Free energy of the Ising model with couplings of both signs in a field on the square lattice with two types of bond

The infinite square lattice has a site at each integer (x,y). Sites that differ by (1,0) share a bond of type 1, and those that differ by (0,1) share a bond of type 2. Each site has a spin + or −, and δᵢⱼ is 1 for equal spins and 0 otherwise, while uᵢ is 1 for + and 0 for −. The Boltzmann weight has a factor (1/3)^δᵢⱼ for each bond of type 1, 3^δᵢⱼ for each bond of type 2 and 4^uᵢ for each site. Up to a shift of the energy's zero, that is H = −ΣJσᵢσⱼ − hΣσᵢ with βJ₁ = −0.549, βJ₂ = 0.549 and βh = 0.693. Bound κ = lim Z^(1/N), where Z sums these weights on a rectangle of N sites with free boundaries. The free energy per site is −kT ln κ.

Bounds are rounded outwards (lower ones down, upper ones up), and the gaps between them come from the printed numbers.

Let λₙ and μₙ be the growth factors of Z per row on an open strip and on a cylinder, with rows of n sites along x. Building Z column by column instead uses a matrix S that is symmetric, because the weights are mirror symmetric. Rayleigh's principle for S, with half of a strip as trial vector, gives κ^(n−m) ≥ λₙ/λₘ for odd m < n, and tr Sⁿ gives κⁿ ≤ μₙ for even n (Calkin–Wilf).

Each growth factor is the top eigenvalue of a transfer matrix T. Rows equivalent under spatial symmetry form one class. Entry (i, j) sums the weights of all rows of class j that can follow one of class i.

Strip of 1, on +, −: T = [12 1; 4 3], so λ₁ = (15 + √97)/2 ≈ 12.424.
Strip of 2, on ++, +−, −−: 3T = [144 72 1; 48 120 3; 16 72 9] maps (37, 25, 13) to (7141, 4815, 2509), so 4815/25 ≤ 3λ₂ ≤ 2509/13. Numerically, λ₂ ≈ 64.279.
Cylinder of 2, joined both ways round, on ++, +−, −−: 9T = [144 216 1; 48 360 3; 16 216 9] maps (10, 12, 7) to (4039, 4821, 2815), so 4821/12 ≤ 9μ₂ ≤ 4039/10. Numerically, μ₂ ≈ 44.671.
Strip of 3, on +++, ++−, +−+, +−−, −+−, −−−: 9T = [1728 864 1296 72 108 1; 576 1440 432 120 324 3; 576 288 3888 216 36 3; 192 480 1296 360 108 9; 192 864 144 72 972 9; 64 288 432 216 324 27] maps (26, 13, 44, 17, 7, 7) to (115171, 57033, 193737, 75195, 30651, 30545), so 30545/7 ≤ 9λ₃ ≤ 115171/26. Numerically, λ₃ ≈ 489.55.
Cylinder of 3, on +++, ++−, +−−, −−−: 27T = [1728 3888 324 1; 576 4752 684 3; 192 2736 1188 9; 64 1296 972 27] maps (59, 58, 37, 20) to (339464, 334968, 214152, 115448), so 339464/59 ≤ 27μ₃ ≤ 214152/37. Numerically, μ₃ ≈ 213.84.
Cylinder of 4, on ++++, +++−, ++−−, +−+−, +−−−, −−−−: 81T = [20736 62208 5184 23328 432 1; 6912 62208 8640 38880 1008 3; 2304 34560 14400 23328 2160 9; 2304 34560 5184 106272 2160 9; 768 16128 8640 38880 3888 27; 256 6912 5184 23328 3888 81] maps (10, 11, 7, 17, 7, 4) to (1327540, 1481916, 915732, 2261268, 933852, 538996), so 915732/7 ≤ 81μ₄ ≤ 538996/4. Numerically, μ₄ ≈ 1646.9.

Each eigenvalue lies between a Rayleigh quotient and the largest ratio (Tv)ᵢ/vᵢ of a positive vector (Collatz–Wielandt), and what follows uses those enclosures unrounded, or the exact values. The table skips some odd n, takes the best m, and gives the least gap so far in ln κ over the estimated entropy, Δ ≈ 0.26 per site.
n | m | κ ≥ | κ ≤ | gap/Δ | time
2 | 1 | 5.1736 | 6.6837 | 99% | <0.01 s
3 | 1 | 6.2771 | – | 24% | <0.01 s
4 | 1 | 5.9750 | 6.3704 | 5.7% | <0.01 s
5 | 3 | 6.2867 | – | 5.1% | <0.01 s
6 | 1 | 6.1282 | 6.3228 | 2.2% | <0.01 s
8 | 1 | 6.1878 | 6.3070 | 1.2% | <0.01 s
10 | 1 | 6.2181 | 6.2999 | 0.81% | <0.01 s
12 | 1 | 6.2358 | 6.2962 | 0.58% | 0.03 s
14 | 1 | 6.2472 | 6.2939 | 0.44% | 0.2 s
15 | 13 | 6.2882 | – | 0.35% | 0.1 s
16 | 1 | 6.2550 | 6.2925 | 0.26% | 0.6 s

Parity matters here: λ₃/λ₂ = 7.616 exceeds κ and μ₃^(1/3) = 5.980 is below κ. Strips and cylinders with rows along y give 6.279 ≤ κ ≤ 6.310 up to n = 10.

Altogether 6.2882 ≤ κ ≤ 6.2925, so 1.83867 ≤ ln κ ≤ 1.83936. With all weights raised to the powers 1 ∓ 0.1, μ₁₆ gives κ ≤ 5.4022 and κ ≤ 7.4090. As ln κ is convex in that power, chords to κ ≥ 6.2882 bound its slope, the mean log weight per site: 1.51 ≤ ⟨ln w⟩ ≤ 1.65. So the entropy has 0.18 ≤ ln κ − ⟨ln w⟩ ≤ 0.33.